Sum-rule bounds on the π polarizability of 3-cyanopyridine

3-Cyanopyridine, C₆H₄N₂, is the planar ring N–CH–C(CN)–CH–CH–CH, numbered 1 to 6 in that order, with C7–N8 on C3. The ring atoms lie on a circle in the yz plane, with z pointing from its centre to N1 and numbers increasing from +z towards +y, and outside bonds are radial. It has N1–C2 = 1.33, C2–C3 = 1.41, C3–C4 = 1.41, C4–C5 = 1.39, C5–C6 = 1.40, C6–N1 = 1.33, C3–C7 = 1.44, C7–N8 = 1.16 and C–H = 1.09 Å. Ĥ is the Coulomb Hamiltonian of 8 π electrons (46 more are frozen) in 8 orbitals: π₁² π₂² π₃² π₄² of Hartree–Fock (RHF) in cc-pVDZ, and the 4 virtual π combinations closest to the STO-3G space. Its rounded integrals define a finite-basis problem, not the continuum one. Energies are in Eh, with totals counted from E(RHF) = −338.450 Eh. The Fock levels are π₁ −0.578, π₂ −0.500 (37% on C7), π₃ −0.404 (34% on C4), π₄ −0.367 (26% on C3), π₅ 0.150 (29% on C6), π₆ 0.190 (32% on C2), π₇ 0.335 (30% on C7) and π₈ 0.452 (23% on C3). Percentages are uncertified weights of orbitals on atoms and, below, of vectors in excitations i → a of the RHF determinant (only the largest are listed).

ψ is the lowest of 1764 ¹A′ states (in Cs). An excited state n, at ω above it, has strength s = |⟨n|Y|ψ⟩|², where Y sums the electrons' coordinates. Bound α_yy = 2Σs/ω, and likewise α_zz, in atomic units, from the sums m_k = Σsωᵏ, which are expectation values in ψ, and a sharp floor under ω. Bounds are rounded outwards. Widths are taken from the printed bounds; other table entries, intermediate steps and diagnostics use unrounded values.

Y takes ψ into 1763 excited ¹A′ states, as 31% π₄ → π₅, 19% π₃ → π₅ and 14% π₃ → π₆. The lowest (29% π₄ → π₆) has ω ≥ Δ = 0.234. Both ψ and Δ come from an untimed diagonalization, and are then verified. The sums are m₀ = 6.62463, m₁ = 2.81805, m₂ = 1.25274 and m₃ = 0.595670. Putting every ω at Δ gives Unsöld's α_yy ≤ 2m₀/Δ = 13.249/0.234 ≈ 56.7. The mean is a₁ = m₁/m₀ = 0.42539, so by convexity α_yy ≥ 13.249/0.42539 ≈ 31.1. With the variance b₁² = m₂/m₀ − a₁² ≈ 0.00815, the worst case is a 2×2 matrix with elements a₁, b₁ and a* that has one level at Δ. That needs a* = 0.234 + 0.00815/(0.42539 − 0.234) ≈ 0.2766, so α_yy ≤ 13.249/(0.42539 − 0.00815/0.2766) ≈ 33.5. From m₃ the true element is a₂ ≈ 0.7376, and 13.249/(0.42539 − 0.00815/0.7376) ≈ 31.97 is a lower bound again. In general the sums through m_2k fix k Lanczos steps, and α_yy = 2m₀/(a₁ − b₁²/(a₂ − b₂²/…)). As the derivatives of 1/ω alternate in sign, this is too low when cut off after a_k (Gauss), and too high when closed by the a* that puts a pole at Δ (Radau):
k | a_k | b_k | a* | α_yy ≥ | ≤ | width/middle
1 | 0.4254 | 0.09026 | 0.2766 | 31.1 | 33.5 | 7.4%
2 | 0.7376 | 0.2741 | 0.3970 | 31.97 | 32.28 | 0.96%
3 | 0.9781 | 0.4145 | 0.5297 | 32.075 | 32.135 | 0.19%
4 | 1.119 | 0.4831 | 0.6303 | 32.097 | 32.112 | 0.047%
5 | 1.162 | 0.5837 | 0.8744 | 32.1030 | 32.1075 | 0.014%

The 5 steps take 8 ms. At k = 2, Gauss puts the rounded strengths 6.180 at 0.401 and 0.445 at 0.762, and Radau 0.364 at 0.234, 6.083 at 0.423 and 0.178 at 0.903. The uncertified spectrum's main lines are 0.821 at 0.351 (16% π₄ → π₅), 1.68 at 0.415 (40% π₄ → π₆) and 2.05 at 0.424 (66% π₃ → π₆). Radau's pole at Δ gives 9.6% of its bound, but the real level only 0.89% of α_yy. The upper side has 56% of the unrounded slack. The oscillator strengths sum to 2m₁ = 5.64, against 8 active electrons.

Z takes ψ into 1763 excited ¹A′ states, as 33% π₄ → π₅, 17% π₃ → π₆ and 15% π₄ → π₆. The lowest (29% π₄ → π₆) has ω ≥ Δ = 0.234. Here m₀ = 4.869, so α_zz ≤ 9.738/0.234 ≈ 41.7, and then:
k | a_k | b_k | a* | α_zz ≥ | ≤ | width/middle
1 | 0.4360 | 0.08495 | 0.2697 | 22.3 | 23.8 | 6.5%
2 | 0.7667 | 0.2818 | 0.3938 | 22.82 | 23.01 | 0.83%
3 | 0.9432 | 0.4068 | 0.5352 | 22.890 | 22.928 | 0.17%

By each table's last row, the difference α_yy − α_zz lies in [9.1750, 9.2175], and its sign is settled at k = 1. At a frequency ν < 0.234, 2/ω becomes 1/(ω − ν) + 1/(ω + ν). At k = 5, the ν² coefficient of α_yy lies in [200.68, 201.60], and α_yy(ν) in:
ν | k = 1 | k = 2 | k = 5
0.07 | [32.0, 35.1] | [32.95, 33.40] | [33.119, 33.130]
0.14 | [34.9, 41.5] | [36.2, 37.6] | [36.631, 36.695]
0.21 | [41.1, 82.0] | [43.7, 54.6] | [44.7, 46.0]